The Neumann gap of a polyomino of 17 squares

· · · · · A ·
· · · · B C D
· · E F G H I
· · J K L · ·
M N O P Q · ·

With ∂ψ/∂n = 0 on the boundary of these 17 unit squares, the continuum −∇² has λ₁ = 0. Bound λ₂. How good are the upper bounds from its area and moments?

Bounds are rounded outwards (lower ones down, upper ones up). Widths and ratios come from the printed bounds.

Let m be the mean of ψ on a square. Over adjacent pairs, Σ(m − m′)² ≤ ∫|∇ψ|², and the variance within the squares is at most ∫|∇ψ|²/π². Adding the variances between and within them gives 1/λ₂ ≤ 1/a + 1/π², where a is the gap of the squares' graph Laplacian.

Dropping CH, DI, JK, KL, OP and PQ leaves a tree. Join every pair of squares by its path. By Cauchy–Schwarz, 17/a is at most the largest total length of the paths through one link.

link | smaller side | sizes | each side's summed distances to it | total length
FG | EFJKMNOP | 8, 9 | 18, 15 | 8×9 + 9×18 + 8×15 = 354
EF | EJMNO | 5, 12 | 10, 27 | 5×12 + 12×10 + 5×27 = 315
EJ | JMNO | 4, 13 | 6, 39 | 4×13 + 13×6 + 4×39 = 286
BG | ABCD | 4, 13 | 5, 32 | 4×13 + 13×5 + 4×32 = 245
JO | MNO | 3, 14 | 3, 52 | 3×14 + 14×3 + 3×52 = 240
BC | ACD | 3, 14 | 2, 45 | 3×14 + 14×2 + 3×45 = 205
NO | MN | 2, 15 | 1, 66 | 2×15 + 15×1 + 2×66 = 177
FK | KP | 2, 15 | 1, 39 | 2×15 + 15×1 + 2×39 = 123
GH | HI | 2, 15 | 1, 38 | 2×15 + 15×1 + 2×38 = 121
GL | LQ | 2, 15 | 1, 38 | 2×15 + 15×1 + 2×38 = 121
MN | M | 1, 16 | 0, 81 | 16 + 81 = 97
AC | A | 1, 16 | 0, 60 | 16 + 60 = 76
CD | D | 1, 16 | 0, 60 | 16 + 60 = 76
KP | P | 1, 16 | 0, 54 | 16 + 54 = 70
HI | I | 1, 16 | 0, 53 | 16 + 53 = 69
LQ | Q | 1, 16 | 0, 53 | 16 + 53 = 69

So a ≥ 17/354 and λ₂ ≥ 0.0477. The full Laplacian has the diagonal (1, 2, 4, 2, 2, 3, 4, 3, 2, 3, 4, 3, 1, 2, 3, 3, 2). With 0.153 taken off it, the pivots are 0.847, 1.85, 2.12, 1.38, 1.85, 2.31, 2.69, 1.55, −0.224, 2.22, 2.94, 3.45, 0.847, 0.666, 0.803, 0.763, 0.058. Only I's is negative, so a > 0.153 and λ₂ ≥ 0.150. From above, try a bilinear ψ with these corner values:

  ·   ·   ·   ·   · −17 −16   ·
  ·   ·   ·   · −11 −14 −16 −17
  ·   ·   6   4  −5 −11 −15 −17
  ·   ·   8   6   1  −6 −14 −16
 24  22  14   9   5   3   ·   ·
 24  22  16  11   7   5   ·   ·

Summed from A to Q, ∫|∇ψ|² = (24 + 252 + 82 + 16 + 48 + 406 + 436 + 286 + 30 + 204 + 196 + 400 + 24 + 304 + 174 + 120 + 48)/6 = 1525/3, ∫ψ² = (8940 + 3906 + 7096 + 9514 + 1320 + 280 + 1210 + 4900 + 8664 + 3180 + 1090 + 214 + 19056 + 12472 + 5712 + 2364 + 924)/36 = 45421/18 and ∫ψ = 5/4. Without its mean, ψ gives λ₂ ≤ 0.202. On triangles of diameter h, Crouzeix–Raviart elements with Liu's correction, and conforming linear ones, give these lower and upper bounds:

h | edges | lower | upper | width/upper | time
1 | 114 | 0.165 | 0.202 | 18% | 10 ms
1/2 | 432 | 0.175 | 0.190 | 7.9% | 20 ms
1/4 | 1680 | 0.1791 | 0.1845 | 2.9% | 40 ms
1/8 | 6624 | 0.1806 | 0.1828 | 1.2% | 0.3 s (also bounding λ₃ to λ₆)

From the picture's lower left corner, the centroid is (135/34, 69/34), the variances of x and y are 9721/3468 and 5641/3468, and their covariance is 404/289. So 3x + 2y, less its mean, gives λ₂ ≤ 0.268, which is 1.5 times the table's 0.1828. The disc of equal area (Szegő–Weinberger) gives 1.8412²π/17 ≤ 0.627, or 3.4 times.